Quantum free energy of a well with threefold symmetry at T = 1

With ħ and Boltzmann's constant 1, H = (p_x² + p_y²)/2 + V on the whole plane, and V = (x² − y² + 2x)² + (2xy − 2y)² + (1/8)(x² + y²)². Bound F = −T ln Z, where Z = tr e^(−H/T).

Bounds are rounded outwards (lower ones down, upper ones up), and the gaps between them come from the printed numbers, unless stated otherwise.

Expanded, V = (9/8)x⁴ + (9/4)x²y² + (9/8)y⁴ + 4x³ − 12xy² + 4x² + 4y².

Take a Gaussian state centred at 0 with covariances [1/6, 0; 0, 1/6] in position and [7/4, 0; 0, 7/4] in momentum. By Wick, ⟨x⁴⟩ = 1/12, ⟨x²y²⟩ = 1/36, ⟨y⁴⟩ = 1/12, ⟨x³⟩ = 0, ⟨xy²⟩ = 0, ⟨x²⟩ = 1/6 and ⟨y²⟩ = 1/6, so ⟨H⟩ = 7/4 + 3/32 + 1/16 + 3/32 + 2/3 + 2/3 = 10/3. The covariances' product has eigenvalues (n + ½)² = 7/24, 7/24, and those Bose occupations give the entropy S = Σ[(n + 1)ln(n + 1) − n ln n] ≈ 0.3395. Any state has ⟨H⟩ − TS ≥ F (Gibbs–Bogoliubov), so F ≤ 2.9939.

Oscillator states |n,m⟩ of frequencies 7/2 and 7/2 have ⟨H⟩ = (27/196)n² + (9/49)nm + (27/196)m² + (153/49)n + (153/49)m + 603/196, whose lowest values are 3.077, 6.337, 6.337, 9.781, 9.872, 9.872. By Peierls's inequality their Boltzmann factors sum to at most Z, so all those with n, m ≤ 17 together give F ≤ 2.9993.

From below, V = (1/2)x² + (1/2)y² − 1/2 + P with P = (x² − y² + 2x)² + (2xy − 2y)² + (1/8)(x² + y² − 2)² ≥ 0. Dropping P lowers every level, and leaves a harmonic well with floor −1/2 and ω² = 1, 1. The floor plus Σ T ln(2 sinh(ω/2T)), about −0.5000 + 0.0413 + 0.0413, gives F ≥ −0.4174.

Golden–Thompson, tr e^(A+B) ≤ tr e^A e^B, puts F above its classical value: Z ≤ (T/2π) ∫e^(−V/T). The first factor is 0.15915, and interval arithmetic puts the integral at most 1.1545, so F ≥ 1.6942.

Jensen's inequality for paths about their centroid (Feynman–Hibbs) smears V with variance 1/(12T) = 1/12 into (9/8)x⁴ + (9/4)x²y² + (9/8)y⁴ + 4x³ − 12xy² + (19/4)x² + (19/4)y² + 35/48. The same formula then bounds Z from below, with an integral of at least 0.36969, so F ≤ 2.8330.

Another split, picked for its gap in a larger basis, is V = (5/2)x² + (5/2)y² − 25/2 + P with P = (x² − y² + 2x)² + (2xy − 2y)² + (1/8)(x² + y² − 10)². Now keep P, and let Π project on the harmonic well's states of few quanta. The levels of ΠHΠ bound F from above. Replacing P by the smaller PΠ(ΠPΠ)⁻¹ΠP (Bazley–Fox) bounds it from below, and changes only finitely many harmonic levels, so the rest sum exactly. Gaps are relative to the estimated mean energy above V's minimum, Δ ≈ 3.45.
quanta | states | F ≥ | F ≤ | gap/Δ | time
1 | 3 | −7.138 | 3.314 | 303% | <0.01 s
2 | 6 | −5.335 | 2.973 | 241% | <0.01 s
4 | 15 | −1.746 | 2.785 | 131% | <0.01 s
6 | 28 | 1.325 | 2.707 | 40% | <0.01 s
8 | 45 | 2.487 | 2.676 | 5.5% | 0.01 s
12 | 91 | 2.647 | 2.658 | 0.32% | 0.03 s
16 | 153 | 2.6542 | 2.6553 | 0.032% | 0.06 s
22 | 276 | 2.654838 | 2.654889 | 0.0015% | 0.2 s
30 | 496 | 2.6548649 | 2.6548666 | 4.9×10⁻⁵% | 0.5 s
With 91 states the first levels lie in [2.8928, 2.8939], [5.10, 5.13], [5.10, 5.13], [6.31, 6.40], [7.42, 7.60], [7.42, 7.60]. With the first split, 45 states would leave an unrounded gap of 24% of Δ. That split's harmonic bound beats the first row's lower bound.

These are the bounds on F over a range of temperatures, with each simple method's parameters chosen anew.
T | harmonic: F ≥ | classical: F ≥ | 496 states | Gaussian: F ≤ | Peierls: F ≤ | Hibbs: F ≤
2 | −3.025 | 0.637 | [1.332, 1.333] | 2.247 | 2.241 | 1.388
1 | −0.418 | 1.694 | [2.654, 2.655] | 2.994 | 3.000 | 2.833
1/2 | 0.390 | 1.607 | [2.881, 2.882] | 3.070 | 3.068 | 3.457
1/4 | 0.574 | 1.189 | [2.893, 2.894] | 3.070 | 3.070 | 5.019